Jaynes–Cummings–Hubbard model on the cross-linked ladder at filling 1

Each site of the infinite cross-linked ladder (two legs, with both diagonals in every square) holds any number of photons a, and one two-level atom with lowering operator σ, so that n = a†a + σ†σ counts excitations. A site has 2 leg bonds, 1 rung bond and 2 diagonal bonds.
H = −Σ_leg K_ij − Σ_rung K_ij − ¼ Σ_diagonal K_ij + Σ u_i, with K_ij = a_i†a_j + h.c. and u = −40(a†σ + σ†a).
Bound e, the lowest energy per site at mean density ⟨n⟩ = 1.

Bounds and percentage ranges are rounded outwards (lower ends down, upper ends up). Gaps and other percentages come from the printed numbers.

Anderson's bound writes H as a sum of overlapping cluster Hamiltonians h, each at least its lowest level. A chemical potential handles the density: replacing u by v = u + 22n shifts e by 22. Each h conserves N = Σ n, so small N can be diagonalized (levels at or near the minimum are rounded down, to certified floors). For the tail of large N, h is bounded by a sum of one-site floors, since ±K_ij ≤ n_i + n_j, and a tangent to the lower polariton, −40√n, gives u ≥ −30 − (40/3)n.
A leg bond has h = −K₁₂ + (2/7)(v₁ + v₂). On |σ, σ⟩, |a, σ⟩, |a, a⟩, |aσ, 0⟩, |a², 0⟩ (symmetrized) it is [88/7, −(80/7)√2, 0, 0, 0; −(80/7)√2, 88/7, −(80/7)√2, −1, 0; 0, −(80/7)√2, 88/7, 0, −2; 0, −1, 0, 88/7, −(80/7)√2; 0, 0, −2, −(80/7)√2, 88/7]. For N = 0…4 the lowest levels are 0, −5.654, −10.4992, −10.332, −9.446. For whole n the floor is (31/21)n − 60/7 ≥ 1.4n − 60/7 on each end, so h ≥ 1.4N − 120/7, which is at least −10.1429 from N = 5 on.
A rung bond has the same h as a leg bond.
A diagonal bond has 1/4 times the h of a leg bond.
So e ≥ −22 − 10.4992 + 1/2 × (−10.4992) − 2.6248 ≥ −40.374.

Trial states bound e from above. The best Gutzwiller product of one-site states that was found has n = 1. On-site energy −40 and hopping 0 give e ≤ −40.000. Products of clusters of 2 sites, holding all the rung bonds, give −40.031. A pair gas starts from n = 1 everywhere, each site in its lowest state, with energy −40. Exciting a bond to the normalized first-order correction to its two sites costs Δ = 400/17, with matrix element τ = 1.213, 1.213 and 0.3032 on leg, rung and diagonal bonds. Let ψ be the square root of a distribution that excites disjoint bonds with weight y² each, y = 0.051, 0.051 and 0.013. As ψ ≥ 0 and no off-diagonal element of H is positive, other hops can be dropped, and a bond that is excited with probability w adds at most w(Δ − 2τ/y). The monomer–dimer recursion gives w ≥ 0.002565, 0.002565 and 0.0001663. With 1, 1/2 and 1 bonds per site that adds at most −0.096, so e ≤ −40.096. Matrix-product states of bond dimension 2, 4, 8 and 12 give −40.043, −40.096, −40.107 and −40.107.

In the table, a cluster's bonds first have equal weights within a class, each with its share of its ends. Then each u, n and bond gets its own weight. The chemical potential is optimized for every entry. Sectors up to the listed N (lower for a row's smaller clusters) are certified one by one, on symmetric states, which hold the lowest level by Perron–Frobenius. A 4-clique is four mutually bonded sites, and also counts as two triangles on one bond. An asterisk means that the tail's floor is reached, so a higher N could do better. Gaps from the reweighted bounds to −40.107 are relative to T = 0.228, the size of the hopping energy in the matrix-product state.
clusters | sites | N ≤ | states in the largest sector | e ≥ (equal) | e ≥ (reweighted) | gap | seconds
bonds | 2, 2, 2 | 18 | 37 | −40.374 | −40.374 | 117% | 0.3
pairs of adjacent bonds of one class + rung bonds | 3, 3, 2 | 16 | 529 | −40.291 | −40.264 | 69% | 3
triangles | 3 | 12 | 578 | −40.240 | −40.225* | 52% | 0.9
4-cliques | 4 | 10 | 695 | −40.184 | −40.184 | 34% | 0.3
two triangles on one bond | 4, 4, 4 | 13 | 3134 | −40.185 | −40.159* | 23% | 5

For the two triangles on one bond, leaving the weights of n, of u or of the bonds unoptimized gives −40.181, −40.184 or −40.177. With all weights free, also making equivalent sites agree on every P(n) up to n = 4 gives −40.158. Thus −40.158 ≤ e ≤ −40.107, and the Gutzwiller bound is too high by 46% to 70% of T.

With the hopping scaled by s, using reweighted two triangles on one bond:
s | e ≥ | Gutzwiller e ≤
1/4 | −40.009 | −40.000
1/2 | −40.037 | −40.000
3/4 | −40.086 (limited by the tail) | −40.000
5/4 | −40.261 | −40.000
3/2 | −40.395 | −40.000
2 | −40.771 (limited by the tail) | −40.034
As e is concave in s, the true hopping energy at s = 1 is at least (−40.395 + 40.107)/0.5 = −0.576 and at most (−40.107 + 40.037)/0.5 = −0.14.